Order of two Bloch levels at k = (0, 0, 1) in a body-centred tetragonal lattice with space group I4₁

A particle in the infinite continuum has H = −∇² + V, with

V = 0.6 C₁ + C₂ + C₃
C₁ = cos x cos z − cos y sin z
C₂ = sin x sin y
C₃ = cos x cos y cos 2z

The coordinates are the phases bᵢ·r of the conventional cell's reciprocal basis, so ∇² = ∂x² + ∂y² + 0.75∂z², with energies in units of ħ²b₁²/2m. Reciprocal vectors G = (h, j, l) have integer entries with h + j + l even, and |G|² = h² + j² + 0.75l².

At Bloch vector k = (0, 0, 1), sector A is even under (x, y, z) → (−y, x + π, z + π/2). Sector B is odd under (−y, x + π, z + π/2). Bound their lowest levels, E_A and E_B, and Δ = E_B − E_A.

Bounds are rounded outwards (lower ones down, upper ones up), and each term in a sum's upper bound is rounded up. Percentages and bounds on Δ come from the printed numbers.

Term by term V ≥ −(0.6×2 + 1×1 + 1×1) = −3.2, and subdividing the cell proves V ≥ v = −1.64.

Sector A has symmetrized waves of kinetic energy 1, 2.75, 2.75, …, of which eight are needed.

function | kinetic energy t | mean square
f₁ = sin x − sin y | 1 | 1
f₂ = sin(x + y) sin z − sin(x − y) cos z | 2.75 | 1/2
f₃ = sin(x + y) cos z + sin(x − y) sin z | 2.75 | 1/2
f₄ = sin 2x cos z + sin 2y sin z | 4.75 | 1/2
f₅ = sin(2x + y) − sin(x − 2y) | 5 | 1
f₆ = sin(2x − y) + sin(x + 2y) | 5 | 1
f₇ = sin(2x + y) cos 2z + sin(x − 2y) cos 2z | 8 | 1/2
f₈ = sin(2x − y) cos 2z − sin(x + 2y) cos 2z | 8 | 1/2

C₁f₁ = −(1/2) f₂ − (1/2) f₃ + (1/2) f₄
C₂f₁ = −(1/2) f₁ − (1/4) f₅ + (1/4) f₆
C₃f₁ = (1/4) f₇ + (1/4) f₈
Vf₁ = −0.5 f₁ − 0.3 f₂ − 0.3 f₃ + 0.3 f₄ − 0.25 f₅ + 0.25 f₆ + 0.25 f₇ + 0.25 f₈

So f₁ has energy θ = 1 − 0.5 = 0.5, and squared couplings (after normalization) w₂ = 0.3²/2 = 0.045, w₃ = 0.3²/2 = 0.045, w₄ = 0.3²/2 = 0.045, w₅ = 0.25² = 0.0625, w₆ = 0.25² = 0.0625, w₇ = 0.25²/2 = 0.03125 and w₈ = 0.25²/2 = 0.03125. W = V − v is nonnegative with mean 1.14 in f₁, so Cauchy–Schwarz gives W ≥ |Wf₁⟩⟨Wf₁|/⟨f₁, Wf₁⟩ (Aronszajn). This rank-one term lifts the lowest level of −∇² + v from −0.64 to at least E, for any E between that and the next level, 1.11, at which Σ w/(t + v − E) ≤ 1.14²/(E + 0.64) − 1.14. At E = 0.33 the left side is 0.09/0.78 + 0.045/2.78 + 0.125/3.03 + 0.0625/6.03 ≤ 0.116 + 0.017 + 0.042 + 0.011 = 0.186 and the right is at least 0.199, so E_A ≥ 0.33. V averages 0 in f₂, so f₁ + u f₂ has energy (0.5 − 0.3 u + 1.375 u²)/(1 + 0.5 u²), and u = 0.13 gives E_A ≤ 0.49.

Sector B starts at t = 1, 2.75, 2.75, …, of which eight are needed.

function | t | mean square
g₁ = sin x + sin y | 1 | 1
g₂ = sin(x + y) sin z + sin(x − y) cos z | 2.75 | 1/2
g₃ = sin(x + y) cos z − sin(x − y) sin z | 2.75 | 1/2
g₄ = sin 2x cos z − sin 2y sin z | 4.75 | 1/2
g₅ = sin(2x + y) + sin(x − 2y) | 5 | 1
g₆ = sin(2x − y) − sin(x + 2y) | 5 | 1
g₇ = sin(2x + y) cos 2z − sin(x − 2y) cos 2z | 8 | 1/2
g₈ = sin(2x − y) cos 2z + sin(x + 2y) cos 2z | 8 | 1/2

C₁g₁ = −(1/2) g₂ + (1/2) g₃ + (1/2) g₄
C₂g₁ = (1/2) g₁ − (1/4) g₅ + (1/4) g₆
C₃g₁ = (1/4) g₇ + (1/4) g₈
Vg₁ = 0.5 g₁ − 0.3 g₂ + 0.3 g₃ + 0.3 g₄ − 0.25 g₅ + 0.25 g₆ + 0.25 g₇ + 0.25 g₈

Here θ = 1 + 0.5 = 1.5, and w₂ = 0.3²/2 = 0.045, w₃ = 0.3²/2 = 0.045, w₄ = 0.3²/2 = 0.045, w₅ = 0.25² = 0.0625, w₆ = 0.25² = 0.0625, w₇ = 0.25²/2 = 0.03125 and w₈ = 0.25²/2 = 0.03125. Now W has mean 2.14, and E = 0.96 lies between −0.64 and 1.11. The sum is 0.09/0.15 + 0.045/2.15 + 0.125/2.4 + 0.0625/5.4 ≤ 0.600 + 0.021 + 0.053 + 0.012 = 0.686, against 2.14²/1.6 − 2.14 ≥ 0.722, so E_B ≥ 0.96. V averages 0 in g₂, so g₁ + u g₂ has energy (1.5 − 0.3 u + 1.375 u²)/(1 + 0.5 u²), and u = 0.23 gives E_B ≤ 1.47.

So far 0.47 ≤ Δ ≤ 1.14, which already puts A lower. Now let P project on a sector's n functions of least kinetic energy, listed above or not. Ritz's upper bound ignores the rest. Schur's lower bound keeps the couplings to them, but lowers V to −1.64 among them. Aronszajn's lowers W = V + 1.64 ≥ 0 to WP(PWP)⁻¹PW, and also bounds the second level, which Temple's inequality needs.

sector | n | Ritz (upper) | Schur | Aronszajn | Temple | (upper − best lower)/splitting | time
A | 1 | 0.50 | 0.31 | 0.34 | −0.03 | 17% | 5 ms
A | 3 | 0.461 | 0.389 | 0.394 | 0.328 | 7.0% | 4 ms
A | 7 | 0.445 | 0.398 | 0.401 | 0.364 | 4.6% | 4 ms
A | 17 | 0.41301 | 0.41256 | 0.41257 | 0.41098 | 0.046% | 6 ms
A | 42 | 0.4126292 | 0.4126244 | 0.4126245 | 0.4125893 | 0.00049% | 10 ms
B | 1 | 1.50 | 0.92 | 0.96 | no bound | 56% | 4 ms
B | 3 | 1.432 | 1.330 | 1.335 | 1.134 | 10% | 4 ms
B | 7 | 1.426 | 1.335 | 1.340 | 1.216 | 8.9% | 4 ms
B | 17 | 1.37430 | 1.37345 | 1.37347 | 1.36777 | 0.086% | 5 ms
B | 42 | 1.373599 | 1.373587 | 1.373588 | 1.373439 | 0.0011% | 8 ms

Hence 0.9609588 ≤ Δ ≤ 0.9609745, and A is lower. Among all the levels at this k (uncertified), E_A is band 3 and E_B is band 6.

First-order perturbation theory gives Δ = 1. Second order gives 0.5 − 0.09/1.75 − 0.045/3.75 − 0.125/4 − 0.0625/7 ≈ 0.3964 for A, which is provably too low, by about 1.7% of |Δ|. For B it gives 1.5 − 0.09/1.75 − 0.045/3.75 − 0.125/4 − 0.0625/7 ≈ 1.3964, which is provably too high, by about 2.4% of |Δ|.

Against E_B ≈ 1.3736, at n = 7 the Ritz value, 1.4255, is 0.0519 too high and the Schur bound, 1.3358, is 0.0378 too low. The omitted part of the state has mean kinetic energy 5.5 and mean potential 0.02 (uncertified), where the bound assumes −1.64. Giving every omitted function the least of their kinetic energies, 5, makes the Schur bound 1.3152, which multiplies its error by 1.5. Using the floor −3.2 instead makes the Schur bound 1.1625, which multiplies its error by 5.6.